Zero-range trimers of three identical ¹³³Cs bosons

Three identical ¹³³Cs bosons are at rest in the continuum, with orbital angular momentum L = 0. Units are such that ħ²/2m = 1. The ¹³³Cs–¹³³Cs pairs have zero-range s-wave forces, which act only while the third particle's wave number q is below Λ = 1. The scattering length is a = −50, −100, −1000, ∞, 5000, 200 or 20. Enclose the trimers' energies E = −B.

Bounds and ranges are rounded outwards (lower ends down, upper ends up), with λ rounded up. Percentage excesses and successive ratios come from the printed bounds.

Counting levels. Below the dimer threshold, the number of levels under −B equals the number of eigenvalues above 1 of the Skorniakov–Ter-Martirosian kernel K(q, q′) on 0 < q < Λ (Birman–Schwinger). With k = ħ²/2m, a pair ij and its spectator l have kinetic energy κp² + νq², where κ = kᵢ + kⱼ and ν = kₗ + kᵢkⱼ/κ, and d(q) is the pair's inverse scattering amplitude. Passing a particle k from a pair κ to a pair κ′ contributes w/(π sin φ) times the Legendre function Q₀(z) = artanh(1/z), where sin φ = k/√(κκ′) and w counts the exchanges:
¹³³Cs–¹³³Cs has κ = 2 and ν = 3/2, so d(q) = √((3/4)q² + (1/2)B) − 1/a;
w = 2 and sin φ ≈ 0.5000 give K ≈ 1.273 Q₀[(2q² + 2q′² + B)/(2qq′)]/√(d(q) d(q′)).
These decimals are rounded, and everything is calculated from the unrounded κ, ν and sin φ.

Scale invariance. At B = 1/a = 0 and without the cut-off, K multiplies q^(is − 1/2) by 2w sinh(φs)/[s sin 2φ cosh(πs/2)]. At s = 0 and φ ≈ 0.52360 this becomes 2wφ/sin 2φ, which is at most λ = 2.419. It falls to 1 at s₀ ∈ [1.00623, 1.00624], so when every a is infinite there is an Efimov tower, with energy ratios tending to exp(2π/s₀) ≈ 515. Since Q₀ is positive and falls as B grows, Schur's test rules out levels below −B if d(q) ≥ λq√(ν/κ) for all q < Λ. Take a = 5000, where the threshold is at B ≈ 8.000×10⁻⁸. The worst q is Λ, so B ≤ κ(λΛ√(ν/κ) + 1/a)² − νΛ² ≤ 7.28.

Sharper tests. A trace of K² or K⁴ below 1 also excludes levels. For two-sided bounds, K is interpolated at n Gauss points on each of about 5 panels (more at shallower depths). Analyticity bounds the error in the Hilbert–Schmidt norm by a δ ∝ 3⁻ⁿ, and no eigenvalue moves by more. For the lowest level:
test | B ≥ | B ≤ | its excess over the best lower bound | time
Schur's test | – | 7.28 | 11371% | <0.01 s
tr K² < 1 | – | 0.0689 | 8.6% | 0.03 s
tr K⁴ < 1 | – | 0.063586 | 0.19% | 0.03 s
n = 7, δ ≈ 0.070 | 0.028 | 0.093 | 47% | 0.06 s
n = 10, δ ≈ 0.0026 | 0.0625 | 0.0644 | 1.5% | 0.05 s
n = 14, δ ≈ 3.2×10⁻⁵ | 0.063454 | 0.063478 | 0.018% | 0.05 s
n = 19, δ ≈ 1.3×10⁻⁷ | 0.06346627 | 0.06346651 | 0.00038% | 0.06 s
At that level K's largest eigenvalues in size are about 1.000, 0.199, 0.039, 0.008 and 0.002; all but the 1 are slack in the traces. As the depth below threshold shrinks, the three highest eigenvalues rise (uncertified; the trace runs over all, unrounded):
depth | first | second | third | tr K²
6 | 0.0557 | 0.00030 | 1.9×10⁻⁶ | 0.003099
0.6 | 0.4272 | 0.0283 | 0.00206 | 0.1833
0.06 | 1.013 | 0.2057 | 0.0410 | 1.070
0.006 | 1.449 | 0.5014 | 0.1597 | 2.380
0.0006 | 1.730 | 0.8094 | 0.3380 | 3.787
6×10⁻⁶ | 2.050 | 1.327 | 0.7565 | 6.782
6×10⁻⁸ | 2.378 | 1.830 | 1.232 | 11.51

The spectrum, with n = 19 (14 for the last column) and up to five levels. Depths are measured from the threshold.
a | threshold B | depths of the levels | any other is shallower than
−50 | 0 | [0.04962, 0.04963] | 2×10⁻¹¹
−100 | 0 | [0.05632, 0.05633] | 2×10⁻¹¹
−1000 | 0 | [0.06261, 0.06262]; [8.935×10⁻⁵, 8.937×10⁻⁵] | 2×10⁻¹¹
∞ | 0 | [0.063323, 0.063324]; [0.00012042, 0.00012043]; [2.3380×10⁻⁷, 2.3382×10⁻⁷]; [4.5395×10⁻¹⁰, 4.5399×10⁻¹⁰] | 2×10⁻¹¹
5000 | 8.000×10⁻⁸ | [0.06346, 0.06347]; [0.0001269, 0.0001270]; [5.050×10⁻⁷, 5.051×10⁻⁷]; [5.554×10⁻¹¹, 5.560×10⁻¹¹] | 2×10⁻¹¹
200 | 5.000×10⁻⁵ | [0.06687, 0.06688]; [0.0002724, 0.0002725] | 5×10⁻⁹
20 | 0.005000 | [0.09751, 0.09752]; [0.0005650, 0.0005651] | 5×10⁻⁷
At a = ∞ successive ratios lie in [525.8, 525.9], [515.0, 515.1] and [514.9, 515.1], against the limit of about 515. At a = −50, −100 and −1000 the trimer is Borromean, as no pair binds.